Anisotropic chiral Rabi model with a Stark term: bounds on ⟨a†a⟩

A doublet (σz = ±1, σ₊ = σ₋† = |↑⟩⟨↓|) couples to untruncated oscillators a and b. In units of a's quantum,
H = a†a + 0.5b†b + 0.5σz − 0.25σz a†a + 0.8(aσ₊ + a†σ₋) + 0.2(b†σ₊ + bσ₋).
Enclose ⟨a†a⟩ in the lowest of the states that H connects to |0,0,↓⟩ (no quanta in a, none in b).

Bounds are rounded outwards (lower ones down, upper ones up), and pivots are rounded down. Widths come from the printed numbers.

aσ₊ annihilates |0,0,↓⟩, and b†σ₊ and a†σ₋ alternately generate |0,0,↓⟩, |0,1,↑⟩, |1,1,↓⟩, |1,2,↑⟩, |2,2,↓⟩, …. In this chain d(n) = ⟨n|H|n⟩ and β(n) = ⟨n−1|H|n⟩², counting sites from 0.
|j,j,↓⟩: d(2j) = j + 0.5j − 0.5 + 0.25j = 1.75j − 0.5, β(2j) = 0.64j.
|j,j+1,↑⟩: d(2j+1) = j + 0.5(j+1) + 0.5 − 0.25j = 1.25j + 1, β(2j+1) = 0.04(j+1).
Thus d = −0.5, 1, 1.25, 2.25, 3, 3.5, 4.75, 4.75, … and β = 0, 0.04, 0.64, 0.08, 1.28, 0.12, 1.92, 0.16, ….

The lowest state is a trial state for H + εa†a, whose lowest level therefore obeys E(ε) ≤ E(0) + ε⟨a†a⟩. So E(0) is needed from above, and E(±ε) from below. The state ψ = (100, −17, 8, −1) has Σψ² = 10354 and Σdψ² = −5000 + 289 + 80 + 2.25 = −4628.75, and the links subtract 2(1700√0.04 + 136√0.64 + 8√0.08) ≥ 902.1, so ⟨H⟩ ≤ (−4628.75 − 902.1)/10354 ≤ −0.5341. Its own value of a†a, (64 + 1)/10354 ≈ 0.00628, is no bound.

For ε = 0.05, d(2j) = 1.8j − 0.5 and d(2j+1) = 1.3j + 1. For any weight q > 0, a link can lower the energy by at most qψ(n)² + (β/q)ψ(n−1)², by a completed square. So H ≥ diag R, with R(n) = d(n) − q(n) − β(n+1)/q(n+1) and q(0) = 0. The weights q(2j) = 1.6j and q(2j+1) = j+1 give
R(2j) = 1.8j − 0.5 − 1.6j − 0.04 = 0.2j − 0.54,
R(2j+1) = 1.3j + 1 − (j+1) − 0.4 = 0.3j − 0.4.
Beyond site 3, R(n) ≥ R(4) = −0.14 ≥ x = −0.5341, so there the pivots of H − x, eliminated inwards by p(n) = d(n) − x − β(n+1)/p(n+1), are at least q(n). From q(4) = 3.2, rounding down:
p(3): 2.8341 − 1.28/3.2 → 2.4341
p(2): 1.8341 − 0.08/2.4341 → 1.8012
p(1): 1.5341 − 0.64/1.8012 → 1.1787
p(0): 0.0341 − 0.04/1.1787 → 0.0001
All are positive, so E(0.05) ≥ −0.5341.

For ε = −0.05, d(2j) = 1.7j − 0.5 and d(2j+1) = 1.2j + 1. The same q gives R(2j) = 0.1j − 0.54 and R(2j+1) = 0.2j − 0.4. Beyond site 3, R(n) ≥ R(4) = −0.34 ≥ x = −0.5347, and from q(4) = 3.2:
p(3): 2.7347 − 1.28/3.2 → 2.3347
p(2): 1.7347 − 0.08/2.3347 → 1.7004
p(1): 1.5347 − 0.64/1.7004 → 1.1583
p(0): 0.0347 − 0.04/1.1583 → 0.0001
So E(−0.05) ≥ −0.5347.

Hence ⟨a†a⟩ ≥ (−0.5341 + 0.5341)/0.05 = 0 (which is trivial) and ⟨a†a⟩ ≤ (−0.5341 + 0.5347)/0.05 = 0.012. With more digits in the energies, and ⟨a†a⟩ ≈ 0.00600 as the scale:
last site kept | ε | lower | upper | width/⟨a†a⟩
1 | ±0.1 | −0.10 | 0.10 | 33
1 | ±0.01 | −0.91 | 0.91 | 303
1 | ±0.001 | −9.1 | 9.1 | 3033
3 | ±0.1 | 0.0052 | 0.0068 | 0.27
3 | ±0.01 | 0.0031 | 0.0089 | 0.97
3 | ±0.001 | −0.023 | 0.035 | 9.7
6 | ±0.1 | 0.00557 | 0.00649 | 0.15
6 | ±0.01 | 0.005954 | 0.006046 | 0.015
6 | ±0.001 | 0.0059950 | 0.0060047 | 0.0016

The curvature −E″(0) ≈ 0.0090 adds about 0.0090|ε| to the width at small ε, while errors in the energies are divided by |ε|. From the row with last site 6 and ε = ±0.001, 0.0059950 ≤ ⟨a†a⟩ ≤ 0.0060047.